Zero-energy scattering off a soft barrier

In three dimensions H = −∇² + V (ħ²/2m = 1), with V = 100/r − 100r for r < 1 and V = 0 beyond. The regular zero-energy solution with ℓ = 2 has the radial part r²(1 − a/r⁵) outside. Enclose a.

Bounds are rounded outwards (lower ones down, upper ones up). Gaps and percentages come from the rounded numbers as printed.

Write that part as r²f. Then f + Kf = 1, where K takes each rⁿ in Vf to ((n + 7)/5 − rⁿ⁺²)/((n + 2)(n + 7)). K is positive for the product (f, g) = (1/5)∫Vfg r⁶dr, and a = (1, (1 + K)⁻¹1). The Born terms are mₖ = (1, Kᵏ1).

m₀ = (1, 1) = 10/3 − 5/2 = 5/6. As K ≥ 0, a ≤ 5/6 < 0.834.

K1 = 40/3 − 50r/3 + 25r³/6, so m₁ = (1, K1) = 400/9 − 1000/21 − 100/3 + 1250/27 − 250/33 = 4600/2079. Schwinger's a ≥ 2(1, g) − (g, (1 + K)g) with constant g gives a ≥ m₀²/(m₀ + m₁) = (5/6)²/(12665/4158) = 1155/5066 > 0.227.

m₂ = (K1, K1) = 16000/27 − 80000/63 + 250 + 100000/81 − 2500/3 − 20000/99 + 3125/12 − 3125/126 = 189125/24948. The same step on m₀ − a = (1, K(1 + K)⁻¹1) gives a ≤ m₀ − m₁²/(m₁ + m₂) = 5/6 − (4600/2079)²/(244325/24948) < 0.334.

So 0.227 ≤ a ≤ 0.334, a gap of 38% of a itself. Numerically (uncertified) a ≈ 0.2831. On the same scale the lower bound misses it by 20%, and the upper bounds 0.834 and 0.334 by 195% and 18%. The partial sums of the Born series Σ(−1)ᵏmₖ are 0.833, −1.38 and 6.20, and it diverges, since its terms have begun to grow.